A massless particle in a sum of two powers in two dimensions: local-energy bounds for a nonlocal operator

In the continuum in two dimensions (ħ = c = 1), H = |p| + V(r), where |p| = √(−∇²) and V = r² + 15√r. Bound the lowest level E for m = 0, |m| = 1 and |m| = 3. Gaps are relative to the kinetic energy.

Bounds are rounded outwards (lower ones down, upper ones up). Gaps come from the printed numbers.

Dividing out r^|m| turns each sector into the radial problem in D = 2 + 2|m| dimensions. The kernel of |p| is negative off the diagonal, so Barta's inequality survives: E ≥ inf L, with L = V + (|p|ψ)/ψ, for any positive ψ. Take ψ = z^h Q(z), with z = a²/(a² + r²), h = (D + 1)/2 and a polynomial Q. Since z^h is the Poisson kernel, |p| acts on it by a derivative in a, and further derivatives give |p|z^(h+j) = z^h Tⱼ(z)/a, with T₀ = 2hz − 1 and Tⱼ₊₁ = Tⱼ + [Tⱼ/2 − (1 − z)(hTⱼ + zTⱼ′)]/(h + j). For each number of terms, a is chosen anew and linear programs choose Q, which is rounded to integers, and interval arithmetic proves each infimum. The tables show L at a few radii, the Ritz upper bound from the same functions, and the gap between the two bounds.

For m = 0, D = 2, and the recursion starts with T₀ = −1 + 3z, T₁ = −1/3 − 2z + 5z², T₂ = −1/5 − 3z/5 − 3z² + 7z³ and T₃ = −1/7 − 12z/35 − 6z²/7 − 4z³ + 9z⁴.
- a = 0.25 and Q = 1 give L = V + (−4 + 12z) ≥ 8, tightest at r = 0. This ψ has ⟨|p|⟩ = 4 and ⟨V⟩ ≈ 6.3103.
- a = 0.25 and Q = 3 + z give L = V + (−40 + 84z + 60z²)/(3Q) ≥ 8.4, tightest at r ≈ 0.40.
- a = 0.2 and Q = 15 − 20z + 11z² give L = V + (−158 + 1176z − 1995z² + 1155z³)/(3Q) ≥ 9.8, tightest at r ≈ 0.14 and 0.39.
- a = 0.15 and Q = 306 − 1086z + 2147z² − 2372z³ + 1349z⁴ − 299z⁵ give L ≥ 10.03, tightest at r ≈ 0.074, 0.17 and 0.39.
- With four terms the search removed under 15% of the error, so no bound is listed.
terms | L(0.04) | L(0.12) | L(0.25) | L(0.5) | L(1.2) | lower | upper | gap | lower bound's time
1 | 10.70 | 10.96 | 9.56 | 9.26 | 14.37 | 8 | 10.311 | 66% | 3 ms
2 | 11.30 | 11.15 | 9.18 | 8.69 | 13.88 | 8.4 | 10.260 | 53% | 90 ms
3 | 11.70 | 9.87 | 10.03 | 10.03 | 14.93 | 9.8 | 10.252 | 13% | 0.1 s
6 | 10.79 | 10.16 | 10.18 | 10.21 | 15.03 | 10.03 | 10.245 | 6.2% | 0.2 s
With up to eight terms Ritz reaches 10.232, which leaves a gap of 5.8% of the kinetic energy, itself about 3.48.

For |m| = 1, D = 4, and the recursion starts with T₀ = −1 + 5z, T₁ = −1/5 − 2z + 7z², T₂ = −3/35 − 3z/7 − 3z² + 9z³ and T₃ = −1/21 − 4z/21 − 2z²/3 − 4z³ + 11z⁴.
- a = 0.3 and Q = 1 give L = V + (−10 + 50z)/3 ≥ 11.9, tightest at r ≈ 0.53. This ψ has ⟨|p|⟩ = 20/3 and ⟨V⟩ ≈ 7.5758.
- a = 0.3 and Q = 4 − z give L = V + (−38 + 220z − 70z²)/(3Q) ≥ 12.1, tightest at r ≈ 0.54.
- a = 0.3 and Q = 12 − 20z + 11z² give L = V + (−626 + 6670z − 12110z² + 6930z³)/(21Q) ≥ 13.51, tightest at r ≈ 0.19 and 0.54.
- a = 0.3 and Q = 27 − 31z − 77z² + 245z³ − 247z⁴ + 89z⁵ give L ≥ 13.667, tightest at r ≈ 0.15, 0.27 and 0.52.
- With four terms the search removed under 15% of the error, so no bound is listed.
terms | L(0.06) | L(0.2) | L(0.4) | L(0.8) | L(2) | lower | upper | gap | lower bound's time
1 | 16.37 | 14.95 | 12.31 | 12.78 | 22.25 | 11.9 | 14.243 | 49% | 4 ms
2 | 15.62 | 14.89 | 12.59 | 13.03 | 22.43 | 12.1 | 13.828 | 36% | 80 ms
3 | 15.86 | 13.52 | 13.69 | 14.18 | 23.22 | 13.51 | 13.784 | 5.8% | 0.1 s
6 | 15.237 | 13.696 | 13.713 | 14.281 | 23.207 | 13.667 | 13.7640 | 2.0% | 0.2 s
With up to eight terms Ritz reaches 13.7597, which leaves a gap of 2.0% of the kinetic energy, itself about 4.75.

For |m| = 3, D = 8, and the recursion starts with T₀ = −1 + 9z, T₁ = −1/9 − 2z + 11z², T₂ = −1/33 − 3z/11 − 3z² + 13z³ and T₃ = −5/429 − 12z/143 − 6z²/13 − 4z³ + 15z⁴.
- a = 0.4 and Q = 1 give L = V + (−5 + 45z)/2 ≥ 16, tightest at r ≈ 0.76. This ψ has ⟨|p|⟩ = 10 and ⟨V⟩ ≈ 9.2132.
- a = 0.5 and Q = 1 + z give L = V + (−20 + 126z + 198z²)/(9Q) ≥ 16.7, tightest at r ≈ 0.77.
- a = 0.5 and Q = 14 − 27z + 16z² give L = V + (−758 + 11592z − 22770z² + 13728z³)/(33Q) ≥ 17.95, tightest at r ≈ 0.38 and 0.68.
- a = 0.5 and Q = 20 + 417z − 1943z² + 3514z³ − 2961z⁴ + 970z⁵ give L ≥ 18.03, tightest at r ≈ 0.26, 0.46 and 0.78.
- With four terms the search removed under 15% of the error, so no bound is listed.
terms | L(0.12) | L(0.3) | L(0.6) | L(1.5) | L(3) | lower | upper | gap | lower bound's time
1 | 23.35 | 20.21 | 16.40 | 19.61 | 32.87 | 16 | 19.214 | 50% | 5 ms
2 | 20.98 | 19.81 | 17.09 | 20.07 | 33.20 | 16.7 | 18.107 | 22% | 60 ms
3 | 21.05 | 18.19 | 17.98 | 21.12 | 33.93 | 17.95 | 18.096 | 2.3% | 0.1 s
6 | 21.108 | 18.079 | 18.061 | 20.273 | 32.44 | 18.03 | 18.0752 | 0.71% | 0.3 s
With up to eight terms Ritz reaches 18.0749, which leaves a gap of 0.70% of the kinetic energy, itself about 6.40.

The step from m = 0 to |m| = 1 is between 3.43 and 3.73.